Two electrons in a triple well, in one dimension

Two electrons (ħ = m = 1) move in the continuum on the whole line, in the potential v(x) = −2 exp(−(x + 2.5)²/0.5625) − 2 exp(−x²/0.5625) − 2.5 exp(−(x − 2.5)²/0.5625). They have the softened Coulomb repulsion w(r) = 1/√(r² + 0.25). E is the lowest singlet, and E′ the lowest triplet.

Bounds, including those on v, orbital energies and Onsager's cost, are rounded outwards (lower ones down, upper ones up). Gaps come from the printed numbers.

Cutting the line at ±8 with Neumann conditions can only lower E, and v ≥ −0.001 outside. With one or two electrons out there, their repulsion dropped and the rest bounded as below, the energy is at least −1.368 − 0.001 = −1.369 or −2 × 0.001 = −0.002. So a lower bound for |x| < 8 holds on the whole line, up to −1.369.

Inside the cuts, orbitals 1 to 3 have energies of at least −1.368, −1.088, −0.879. Dropping w gives E ≥ −2 × 1.368 = −2.736.

Onsager: w is positive definite, so the two electrons with countercharges 0.5, 0.5 and 0.7 at −2.5, 0 and 2.5 have energy ≥ 0, self-terms included. In place of their repulsion, v gains 0.5w(|x + 2.5|) + 0.5w(|x|) + 0.7w(|x − 2.5|), at a cost of ½(2 + 0.5² + 0.5² + 0.7²)w(0) + 0.6w(2.5) + 0.35w(5) ≤ 3.295. The new levels inside the cuts give E ≥ −2 × 0.030 − 3.295 = −3.355, worse than dropping w.

A preliminary trial state gives E ≤ −2.19. Bazley's inequality w ≥ P[P(w + c)⁻¹P]⁻¹P − c holds for any projection P and shift c > 0. If P keeps the orbital products with energy under the cutoff −2.19 + c, all others stay at or above −2.19, and a finite matrix gives the bound. For the orbitals (1,1) alone, ⟨w⟩ ≈ 1.243 would become 1/0.56067 − 0.7 ≈ 1.084 at c = 0.7. The cutoff −1.49 keeps six singlets and gives −2.197. The best trial state's main configurations in the first eight orbitals have these uncertified weights.
orbitals | energy | in that matrix's lowest state | in the best trial state
(1,2) | −1.368 − 1.088 = −2.456 | 0.7896 | 0.7888
(1,3) | −1.368 − 0.879 = −2.247 | 0.1236 | 0.1259
(1,1) | −2 × 1.368 = −2.736 | 0.0620 | 0.0600
(2,2) | −2 × 1.088 = −2.176 | 0.0232 | 0.0231
(2,3) | −1.088 − 0.879 = −1.967 | 0.0016 | 0.0016
all others | – | under 0.0005 | 0.0006

Rayleigh–Ritz with walls at ±8 gives upper bounds, and gaps are relative to w's effect, 0.540.
c | cutoff | Neumann states | lower | upper | gap | time
0.7 | −1.49 | 6 | −2.1964 | −2.1944 | 0.37% | 20 ms
1.5 | −0.69 | 18 | −2.19576 | −2.19528 | 0.089% | 20 ms
3 | 0.81 | 46 | −2.195652 | −2.195582 | 0.013% | 20 ms
10 | 7.81 | 200 | −2.1956344 | −2.1956296 | 0.00089% | 50 ms
At the fixed cutoff 0.81, c = 0.15 gives −2.195855, c = 1.5 gives −2.195689, c = 3 gives −2.195652 and c = 3.3 gives only the omitted states' 0.81 − 3.3 = −2.49. Altogether −2.1956344 ≤ E ≤ −2.1956296.

The same method encloses the other state.
state | bound without w (inside the cuts) | main orbitals and weight | lower | upper | minus E
lowest triplet | −2.456 | (1,2), 88% | −2.1927986 | −2.1927945 | [0.0028310, 0.0028399]

Other repulsions give:
w | E | E′ − E
0.1/√(r² + 0.25) | [−2.61476, −2.61475] | [0.19028, 0.19030]
0.25/√(r² + 0.25) | [−2.46214, −2.46213] | [0.08057, 0.08059]
0.5/√(r² + 0.25) | [−2.33159, −2.33158] | [0.01684, 0.01686]
1.5/√(r² + 0.25) | [−2.08037, −2.08036] | [0.00081, 0.00083]